Delsarte–Yudin bounds for 26 particles on the sphere S² with the flat-topped repulsion exp(−r⁴)

N = 26 classical particles lie on the unit sphere in ℝ³, and r is the chord between two. The energy E sums exp(−r⁴) over all 325 pairs, and E₀ is its minimum. Particles may coincide.

Bounds are rounded outwards (lower ones down, upper ones up). Gaps and the slack on the trial come from the printed bounds.

Write exp(−r⁴) as f(t), with t = x·y = 1 − r²/2. The zonal polynomials of S² are P₁ = t, P₂ = (3t² − 1)/2, P₃ = (5t³ − 3t)/2, P₄ = (35t⁴ − 30t² + 3)/8, P₅ = (63t⁵ − 70t³ + 15t)/8, … By the addition theorem, each structure factor S_k = 1 + (1/13) Σ_pairs P_k(t) is a sum of squares. For h = Σ c_k P_k,
E = 338 c₀ − 13 h(1) + Σ_pairs (f − h) + 13 Σ_(k≥1) c_k S_k,
so E₀ ≥ 338 c₀ − 13 h(1) if h ≤ f and c₁, c₂, … ≥ 0. Numerically f = 0.222 + 0.477 P₁ + 0.378 P₂ + 0.106 P₃ − 0.0748 P₄ − 0.0915 P₅ − 0.0347 P₆ + … The negative P₄ term rules out h = f.

Linear programs find h, and interval arithmetic proves h ≤ f. The dual optimum (uncertified) gives a particle w partners at each contact point t, and its first negative S_k shows the least degree worth trying next.
degree | t (w) with w ≥ 0.01 | f(t) | lower bound | next S_k ≤ −0.002 (k ≤ 30) | seconds
1 | −0.04 (25) | 0.013 | 4.2 | S₂ = −11 | 0.02
2 | −1 (6.2), 0.278 (18.8) | 1×10⁻⁷, 0.124 | 30.3 | S₃ = −12 | 0.02
3 | −0.793 (7.4), 0.15 (14.9), 1 (2.7) | 3×10⁻⁶, 0.056, 1 | 45.31 | S₆ = −1.8 | 0.02
6 | −1 (0.67), −0.752 (7.1), 0.162 (14.6), 1 (2.6) | 1×10⁻⁷, 5×10⁻⁶, 0.06, 1 | 45.45 | S₇ = −0.78 | 0.03
8 | −0.888 (3.1), −0.689 (4.7), 0.16 (14.6), 1 (2.6) | 6×10⁻⁷, 1×10⁻⁵, 0.059, 1 | 45.53 | S₂₀ = −0.61 | 0.03
20 | −0.897 (2.5), −0.812 (1), −0.683 (4.3), 0.16 (14.6), 1 (2.6) | 6×10⁻⁷, 2×10⁻⁶, 1×10⁻⁵, 0.059, 1 | 45.53 | – | 0.04

The best of 300 descents puts the particles on 8 sites, to within r = 0.02: 2 sites holding 4 and 6 sites holding 3. Pairs of sites lie at t = −0.824 (×4), −0.750 (×4), −0.642 (×1), −0.353 (×2), −0.207 (×1), 0.108 (×4), 0.266 (×4), 0.269 (×4), 0.280 (×2), 0.368 (×2). Its S_k start 0.022, 0.030, 0.072, 3.9, 9.0, 1.3. Its verified energy gives 45.53 ≤ E₀ ≤ 47.77. Random positions average 72.01, so the correlation energy (the amount that the upper bound saves) is 24.24. Relative to the correlation energy, the gap is 180% at degree 1, 72% at 2, 10% at 3, 9.6% at 6, 9.2% at 8 and 9.2% at 20.

A short certificate is exactly
h = 0.1719 + 0.389 P₁ + 0.322 P₂ + 0.117 P₃,
with h ≤ f proved on 11 subintervals. It has h(1) = 0.9999 against f(1) = 1, so E₀ ≥ 45.10. Its slack on the trial is 2.67. From unrounded values, the S_k supply 13.0% of that, including S₁ (4.1%), S₂ (4.8%) and S₃ (4.1%). The table shares out the rest, assigning the trial's pairs to the nearest local minimum of f − h.
t | P₁, P₂, P₃ | f | h | pairs | share of slack
−0.795 | −0.795, 0.448, −0.064 | 3×10⁻⁶ | −0.0005 | 111 | 16.2%
0.15 | 0.15, −0.466, −0.217 | 0.0556 | 0.0548 | 184 | 70.7%
1 | 1, 1, 1 | 1.0000 | 0.9999 | 30 | 0.1%

The same h gives E₀ ≥ 0.08595N² − 0.49995N for every N.
N | lower | trial's sites × occupancy | upper
24 | 37.50 | 6×4 | 39.52
25 | 41.22 | 1×4 + 7×3 | 43.67
26 | 45.10 | 2×4 + 6×3 | 47.77
27 | 49.15 | 3×4 + 5×3 | 52.07
28 | 53.38 | 4×4 + 4×3 | 56.55

Must particles come close? If all pairs have r ≥ r₀, h ≤ f is only needed there, and degree 30 gives E ≥ 45.64 for r₀ = 0.05, E ≥ 46.09 for r₀ = 0.1 and E ≥ 48.15 for r₀ = 0.2. The last exceeds the upper bound, so every ground state has a pair with r < 0.2.